Consistent marginals for the spin-3/2 Heisenberg chain with biquadratic and bicubic exchange

Each site n ∈ ℤ has a spin Sₙ of length 3/2 (ħ = 1), and

H = Σₙ [Sₙ·Sₙ₊₁ + 0.2 (Sₙ·Sₙ₊₁)² + 0.1 (Sₙ·Sₙ₊₁)³].

Bound the ground-state energy per site, e, by requiring a cluster's density matrix to look translation invariant.

Gaps and percentages come from the printed, rounded numbers.

On S₁…S₄, sharing each term equally among its copies gives

K = (1/3) (S₁·S₂ + S₂·S₃ + S₃·S₄) + (1/15) [(S₁·S₂)² + (S₂·S₃)² + (S₃·S₄)²] + (1/30) [(S₁·S₂)³ + (S₂·S₃)³ + (S₃·S₄)³],

whose translates add up to H. The lowest sectors of K begin at −4.5791 for total spin 0 (4 multiplets), −4.110 for 1 (9) and −3.446 for 2 (11). So e ≥ −4.580 (bounds are verified and rounded outwards). Averaged over translations, the true state has the same reduced density matrix (marginal) on S₁S₂S₃ and S₂S₃S₄, and minimizing ⟨K⟩ under that condition raises the bound to −4.374. To see what matters, each row below requires one more operator to have the same mean on all its copies in the cluster. Each was picked for its gain and simplicity, from up to 13 tried at that step.

operator | copies' means in the previous optimal density matrix | e ≥ | part of the full gain so far
Sₙ·Sₙ₊₁ | −3.45, −2.18, −3.45 | −4.375 | 99.5%

The multipliers of these conditions add terms that cancel between translates. Rounded, they give the certificate

K′ = 0.25 S₁·S₂ + 0.5 S₂·S₃ + 0.25 S₃·S₄ + 0.05 (S₁·S₂)² + 0.1 (S₂·S₃)² + 0.05 (S₃·S₄)² + 0.025 (S₁·S₂)³ + 0.05 (S₂·S₃)³ + 0.025 (S₃·S₄)³.

The lowest sectors of K′ begin at −4.3731 for total spin 0, −4.150 for 1 and −3.773 for 2. So e ≥ −4.374. This beats the last row, because rounding has also made the shares of (Sₙ·Sₙ₊₁)² and (Sₙ·Sₙ₊₁)³ unequal.

On S₁…S₅, equal shares give −4.2412, and equal marginals on S₁…S₄ and S₂…S₅ give −4.1566.

operator | copies' means in the previous optimal density matrix | e ≥ | part of the full gain so far
Sₙ·Sₙ₊₁ | −3.18, −2.63, −2.63, −3.18 | −4.1583 | 98%

Rounded, the multipliers of these conditions give

K″ = 0.09 S₁·S₂ + 0.41 S₂·S₃ + 0.41 S₃·S₄ + 0.09 S₄·S₅ + 0.05 (S₁·S₂)² + 0.05 (S₂·S₃)² + 0.05 (S₃·S₄)² + 0.05 (S₄·S₅)² + 0.025 (S₁·S₂)³ + 0.025 (S₂·S₃)³ + 0.025 (S₃·S₄)³ + 0.025 (S₄·S₅)³.

The lowest sectors of K″ begin at −3.809 for total spin ½, −4.15821 for 3/2 and −3.595 for 5/2. So e ≥ −4.1583. The full −4.1566 uses all the conditions, in a separate certificate.

Matrix-product states of bond dimension χ give e ≤ −3.778 (χ = 2), −3.940 (χ = 4), −3.999 (χ = 8), −4.009 (χ = 16) and −4.013 (χ = 32). The best product state found has −2.995, so the correlation energy is about 1.018. The table's three lower bounds impose no condition, equal means for the terms of H, and equal marginals. The gap from the third to −4.013 is given relative to the correlation energy.

cluster | states | no condition | terms of H | marginals | gap | time
S₁S₂ | 16 | −795/128 | −795/128 | −795/128 | 216% | 0.3 s
S₁S₂S₃ | 64 | −4.374 | −4.374 | −4.374 | 35% | 0.06 s
S₁…S₄ | 256 | −4.580 | −4.374 | −4.374 | 35% | 0.2 s
S₁…S₅ | 1024 | −4.2412 | −4.158 | −4.1566 | 14% | 0.4 s
S₁…S₆ | 4096 | −4.311 | −4.157 | −4.1566 | 14% | 3 s

Hence −4.1566 ≤ e ≤ −4.013. The lower bound comes from the marginals on S₁…S₅, by a separate certificate that is not printed. On S₁…S₆, operators outside H close 0.3% of the gap left at −4.157.

uncertified mean | optimum on 4 spins | on 6 | trial state
Sₙ·Sₙ₊₁ | −2.977 | −2.880 | −2.812
(Sₙ·Sₙ₊₁)² | 10.029 | 9.523 | 9.176
(Sₙ·Sₙ₊₁)³ | −34.020 | −31.814 | −30.361

The optimum has entropy under 0.01 bits on S₁…S₄ but 2.00 on S₁S₂S₃, a drop that no translation-invariant state can have. On S₁…S₆ the drop is 2.0 bits.

With coefficient g on O = (Sₙ·Sₙ₊₁)³, equal marginals within S₁…S₅ and freshly optimized trial states with χ ≤ 16 give:

g | e ≥ | e ≤ | product state | gap | ⟨O⟩ at the optimum | in the trial state
0.05 | −2.582 | −2.507 | −1.891 | 12% | −31.063 | −29.658
0.1 | −4.1566 | −4.009 | −2.995 | 15% | −31.814 | −30.330
0.15 | −5.757 | −5.535 | −4.099 | 15% | −32.163 | −30.639
0.2 | −7.371 | −7.071 | −5.203 | 16% | −32.348 | −30.807
0.3 | −10.616 | −10.161 | −7.411 | 17% | −32.526 | −30.974